24 particles with the image-screened repulsion 1/r − 1/√(r² + 1) in a periodic 2D cell

24 identical classical particles lie in a periodic cell of area 24, which is a 1 : 2 rectangle. They and their images interact by v(r) = 1/r − 1/√(r² + 1). Enclose e₀, the least value of the energy per particle e.

Bounds, including those on the frustration, are rounded outwards (lower ones down, upper ones up). Gaps come from the printed bounds.

The edges are 3.464, 6.928, and the wave exp(2πik·x) with indices (n₁ n₂) has k² = q/48, where q = 4n₁² + n₂². Take Ewald's split v = s + w with s = ∫ exp(−τr²) (1 − exp(−τ)) dτ/√(πτ) over τ > π, and let a hat denote the Fourier transform. Then e = b + ½ Σ s(r) + ½ Σ m ŵ(k). The first sum is over a particle's partners and images, averaged over particles, and the second over k ≠ 0, with m = |Σ exp(2πik·x)|²/576. The constant is b = [ŵ(0) − w(0)]/2 = 1.64042. Both sums are nonnegative, so e₀ ≥ 1.6404.

A Bravais lattice fits if its reciprocal basis has integer indices with determinant ±24. The best found are:
basis | q | first three r (partners) | ½ Σ s | ½ Σ m ŵ | e, at most
(2 6) (2 −6) | 52, 52 | 1.041 (4), 1.155 (2), 1.732 (2) | 0.020253 | 0.019012 | 1.67969
(3 3) (3 −5) | 45, 61 | 0.968 (2), 1.127 (2), 1.155 (2) | 0.02267 | 0.02119 | 1.68428
(3 −3) (1 7) | 45, 53 | 0.968 (2), 1.051 (2), 1.291 (2) | 0.02419 | 0.02258 | 1.68719
(3 3) (2 −6) | 45, 52 | 0.968 (2), 1.041 (2), 1.331 (2) | 0.02462 | 0.02297 | 1.68801
None of 304 numerical descents beats the first.

Following Delsarte and Yudin, move a function g(x) = Σ g_k cos(2πk·x)/24 from the first sum to the second. Both stay nonnegative if g lies below s summed over images and g_k ≥ −ŵ(k), and the bound rises by [g₀ − g(0)]/2. Linear programs find g, and Taylor bounds on boxes prove the inequality. Gaps are relative to the 0.0393 between b and the upper bound. Unused waves have g_k = 0, so their ½ Σ m ŵ is dropped, which is listed for the best trial on the same scale. The relaxed (dual) optimum can give an unused wave an impossible m ≤ −0.002, and the first with k² < 5.5 is named.
q up to | waves | lower bound | gap | dropped | violated | seconds
16 | 24 | 1.6456 | 87% | 48% | m(2 1) = −0.19 | 0.2
32 | 50 | 1.6582 | 55% | 48% | m(0 6) = −0.20 | 0.2
53 | 88 | 1.6692 | 27% | 7.7% | m(2 8) = −0.24 | 0.5
104 | 170 | 1.67857 | 2.8% | under 0.1% | m(5 3) = −0.28 | 0.9
160 | 256 | 1.67929 | 1.0% | under 0.1% | m(4 10) = −0.080 | 2.5
241 | 376 | 1.67932 | 0.94% | under 0.1% | m(5 12) = −0.030 | 1.9
So 1.67932 ≤ e₀ ≤ 1.67969.

Some waves of the best certificate, with m averaged over those related by symmetry (uncertified; 0 means zero within the solvers' tolerance):
indices | number | q | k | ŵ | ŵ + g_k | m, relaxed | m, trial
(0 1) | 2 | 1 | 0.144 | 2.18 | 2.22 | 0 | 0
(0 2) | 2 | 4 | 0.289 | 1.07 | 1.09 | 0 | 0
(1 0) | 2 | 4 | 0.289 | 1.07 | 1.09 | 0 | 0
(0 6) | 2 | 36 | 0.866 | 0.0310 | 0.0134 | 0 | 0
(3 1) | 4 | 37 | 0.878 | 0.0284 | 0.00701 | 0 | 0
(1 6) | 4 | 40 | 0.913 | 0.0219 | 0.00516 | 0 | 0
(3 2) | 4 | 40 | 0.913 | 0.0219 | 0.0025 | 0 | 0
(2 5) | 4 | 41 | 0.924 | 0.0201 | 0.0038 | 0 | 0
(3 3) | 4 | 45 | 0.968 | 0.0143 | 0 | 0.022 | 0
(0 7) | 2 | 49 | 1.010 | 0.0102 | 0 | 0.040 | 0
(2 6) | 4 | 52 | 1.041 | 0.00798 | 0 | 0.26 | 1
(3 4) | 4 | 52 | 1.041 | 0.00798 | 0 | 0.57 | 0
(1 7) | 4 | 53 | 1.051 | 0.00736 | 0 | 0.098 | 0
(3 5) | 4 | 61 | 1.127 | 0.00385 | 0 | 0.029 | 0
(0 8) | 2 | 64 | 1.155 | 0.00304 | 0 | 0.57 | 0
(4 0) | 2 | 64 | 1.155 | 0.00304 | 0 | 0.25 | 1
(2 7) | 4 | 65 | 1.164 | 0.00280 | 0.00011 | 0 | 0
(4 1) | 4 | 65 | 1.164 | 0.00280 | 0 | 0.057 | 0
(1 8) | 4 | 68 | 1.190 | 0.00221 | 0.0013 | 0 | 0
(4 2) | 4 | 68 | 1.190 | 0.00221 | 0 | 0.066 | 0
Over all waves, and from unrounded values, the trial's ½ Σ (ŵ + g_k) m is under 1% of the gap, and its pairs' s − g is the rest.

The infinite triangular crystal has e = 1.67780. This cell provably frustrates it, by between 0.0015 and 0.0019 per particle.